Exactly solvable pieces for the SU(3) Heisenberg model on the line graph of the PtS net, J = (1, 1, 1, 1, 1)

SU(3) spins, each with three colours, sit on the infinite line graph of the PtS net (a site on each of its bonds, with two sites joined if those bonds meet). Its 3D cell has eight sites (A1 to A8), and A4(0,1,0) is A4 shifted by (0,1,0) cells. Each cell's 24 bonds form five symmetry classes:
class 1, J₁ = 1: A1–A2, A3–A4, A5–A8, A6–A7 (making dimers)
class 2, J₂ = 1: A1–A4(0,1,0), A2–A3(0,1,0), A5–A6, A7–A8 (making dimers)
class 3, J₃ = 1: A1–A3(0,1,0), A2–A4(0,1,0), A5–A7, A6–A8 (making dimers)
class 4, J₄ = 1: A1–A6(1,0,1), A1–A8(0,0,1), A2–A5, A2–A7(1,0,0), A3–A6(1,0,1), A3–A8(0,0,1), A4–A5, A4–A7(1,0,0) (making squares)
class 5, J₅ = 1: A1–A3, A2–A4, A5–A7(1,0,0), A6–A8(−1,0,0) (making dimers)
H = Σ J Pᵢⱼ counts each bond once, and Pᵢⱼ swaps two sites' colours. Bound the ground-state energy per site, e.

Let pₖ be the mean of ⟨P⟩ over class k. The classes have 1/2, 1/2, 1/2, 1 and 1/2 bonds per site, so e = (1/2)p₁ + (1/2)p₂ + (1/2)p₃ + p₄ + (1/2)p₅. An operator inequality on a small piece, averaged over its symmetry copies, constrains p₁, p₂, p₃, p₄ and p₅ in any state. Minimizing e under such constraints gives a lower bound. A piece's sites are numbered as listed. The sum C of all swaps within a set equals Σ (column − row) over the boxes of its Young diagram, which has at most three rows, and subsets' diagrams combine by the Littlewood–Richardson rule. Diagrams are given by row lengths, in the order of the C terms.

Single bonds allow −1 ≤ p₁, p₂, p₃, p₄, p₅ ≤ 1, so e ≥ −3, with the optimum p = (−1, −1, −1, −1, −1).

Stars.
(a) On the six-arm star {A1, A2, A3, A3(0,1,0), A4(0,1,0), A8(0,0,1), A6(1,0,1)}, P₁₂+P₁₃+P₁₄+P₁₅+P₁₆+P₁₇ = C(1…7) − C(2…7) has minimum −2, at [3,3,1] [3,3] (C = 1, 3), [4,2,1] [4,2] (C = 3, 5) and [5,1,1] [5,1] (C = 7, 9), and next −1. Its bonds 1–2 (class 1), 1–5 (class 2), 1–4 (class 3), 1–6, 1–7 (class 4) and 1–3 (class 5) give p₁ + p₂ + p₃ + 2p₄ + p₅ ≥ −2, which the last optimum's −6 violates.
By (a), e = (1/2)(p₁ + p₂ + p₃ + 2p₄ + p₅) ≥ −1, now at p = (0, 0, 0, −1, 0).

Simplices.
(b) On the tetrahedron {A1, A3, A8(0,0,1), A6(1,0,1)}, P₁₂+P₁₃+P₁₄+P₂₃+P₂₄+P₃₄ = C(1…4) has minimum −2, at [2,1,1], and next 0, at [2,2]. Its bonds 1–3, 1–4, 2–3, 2–4 (class 4) and 1–2, 3–4 (class 5) give 4p₄ + 2p₅ ≥ −2, which the last optimum's −4 violates.
They gain nothing, as p = (0, −1, 0, −1/2, 0) has the same energy and satisfies the earlier ones and both inequalities kept for these pieces. The other is 2p₁ + 2p₂ + 2p₃ ≥ −2, from equal weights on the tetrahedron {A1, A2, A3(0,1,0), A4(0,1,0)}.

Complete multipartite pieces.
(c) On the square {A1, A2, A3(0,1,0), A4(0,1,0)} (opposite corners first), P₁₃+P₁₄+P₂₃+P₂₄ = C(1…4) − C(3,4) − C(1,2) has minimum −2, at [2,1,1] [2] [1,1] (C = −2, 1, −1) and [2,2] [2] [2] (C = 0, 1, 1), up to swapping like groups of sites, and next 0, for example at [2,1,1] [1,1] [1,1] (C = −2, −1, −1). Its bonds 1–4, 2–3 (class 2) and 1–3, 2–4 (class 3) give 2p₂ + 2p₃ ≥ −2, which the last optimum's −2 just meets.
They gain nothing, as p = (0, −1, 0, −1/2, 0) still satisfies all 6 inequalities kept for these pieces. The others aren't listed here.

Pieces with weighted inner bonds.
(d) On the 7-site piece {A1, A2, A3(0,1,0), A4(0,1,0), A3, A8(0,0,1), A6(1,0,1)}, 3(P₁₂+P₁₃+P₁₄+P₁₅+P₁₆+P₁₇) + P₂₃+P₂₄+P₃₄+P₅₆+P₅₇+P₆₇ = 3C(1…7) − 3C(2…7) + C(5…7) + C(2…4) has minimum −6, at [3,2,2] [3,2,1] [2,1] [1³] (C = −1, 0, 0, −3), [3,3,1] [3,3] [2,1] [2,1] (C = 1, 3, 0, 0) and [4,2,1] [4,2] [2,1] [2,1] (C = 3, 5, 0, 0), up to swapping like groups of sites, and next −3. Its two class-1, two class-2, two class-3, four class-4 and two class-5 bonds, counted with their weights, give 4p₁ + 4p₂ + 4p₃ + 8p₄ + 4p₅ ≥ −6, which the last optimum's −8 violates.
By (d), e = (1/8)(4p₁ + 4p₂ + 4p₃ + 8p₄ + 4p₅) ≥ −3/4, now at p = (1/34, −1, 0, −13/34, 4/17).

Trial states give upper bounds.
A group of n sites, antisymmetrized in n colours, has P = −1 inside. Between groups of n and m sites with s colours in common, ⟨P⟩ = s/(nm).
Colour {A1, A2, A4(0,1,0)} with 1,2,3, {A3, A4, A2(0,−1,0)} with 1,2,3, {A5, A6, A7} with 1,2,3, {A8, A1(0,0,−1), A6(1,0,0)} with 1,2,3, {A3(0,0,1)} with 1 and {A5(0,0,1), A7(0,0,1), A8(0,0,1)} with 1,2,3, and repeat by (1,1,0), (1,0,−1) and (1,−1,0). Then p₁ = (4 × (−1) + 4 × 1/3)/8 = −1/3, p₂ = (4 × (−1) + 4 × 1/3)/8 = −1/3, p₃ = (4 × (−1) + 4 × 1/3)/8 = −1/3, p₄ = (2 × (−1) + 14 × 1/3)/16 = 1/6 and p₅ = (−1 + 7 × 1/3)/8 = 1/6, so e ≤ −1/4 = −0.25.
Random colours have e = 1, and the trial state gains 5/4 on that.

Each row keeps the pieces above it, except in the last column. Gaps run from the exact fractions above to the −1/4 of the trial state, relative to that gain.
pieces added | inequalities kept for these pieces (the strongest for each left side) | e ≥ | gap | e ≥ from these and single bonds
single bonds | 10 | −3.0000 | 220% | −3.0000
stars | 41 | −1.0000 | 60% | −1.0000
simplices | 2 | −1.0000 | 60% | −1.0000
complete multipartite pieces | 6 | −1.0000 | 60% | −1.5000
pieces with weighted inner bonds | 131 | −0.7500 | 40% | −0.7500
The last column also rests on:
  4p₄ ≥ −2, from equal weights on the square {A1, A3, A8(0,0,1), A6(1,0,1)} (opposite corners first)
  2p₁ + 2p₅ ≥ −2, from equal weights on the square {A1, A4, A2, A3} (opposite corners first)
  for simplices, e = (1/4)(4p₄ + 2p₅) + (1/4)(2p₁ + 2p₂ + 2p₃) ≥ −1/2 − 1/2 = −1
  for complete multipartite pieces, e = (1/4)(2p₂ + 2p₃) + (1/4)(4p₄) + (1/4)(2p₁ + 2p₅) ≥ −1/2 − 1/2 − 1/2 = −3/2
Of the inequalities kept in all rows together, 173 aren't printed above, as no bound in the table needs them.

So −0.7500 ≤ e ≤ −0.2500.

Varying J₄ alone also uses:
  4p₄ ≥ −2, as above
  5p₁ + 5p₂ + 5p₃ + 3p₅ ≥ −6, from weights 3 (1–2, 1–3, 1–4, 1–5) and 2 (3–4, 3–5, 4–5) on the 5-site piece {A1, A3, A2, A3(0,1,0), A4(0,1,0)}
The bound is then a broken line:
J₄ | optimal p | e ≥
0 to 1 | (4/15, −1/2, −11/30, 1/20, −1) | −4/5 + (1/20)J₄
1 to 2 | (5/26, −11/13, −2/13, −1/2, 4/13) | −1/4 − (1/2)J₄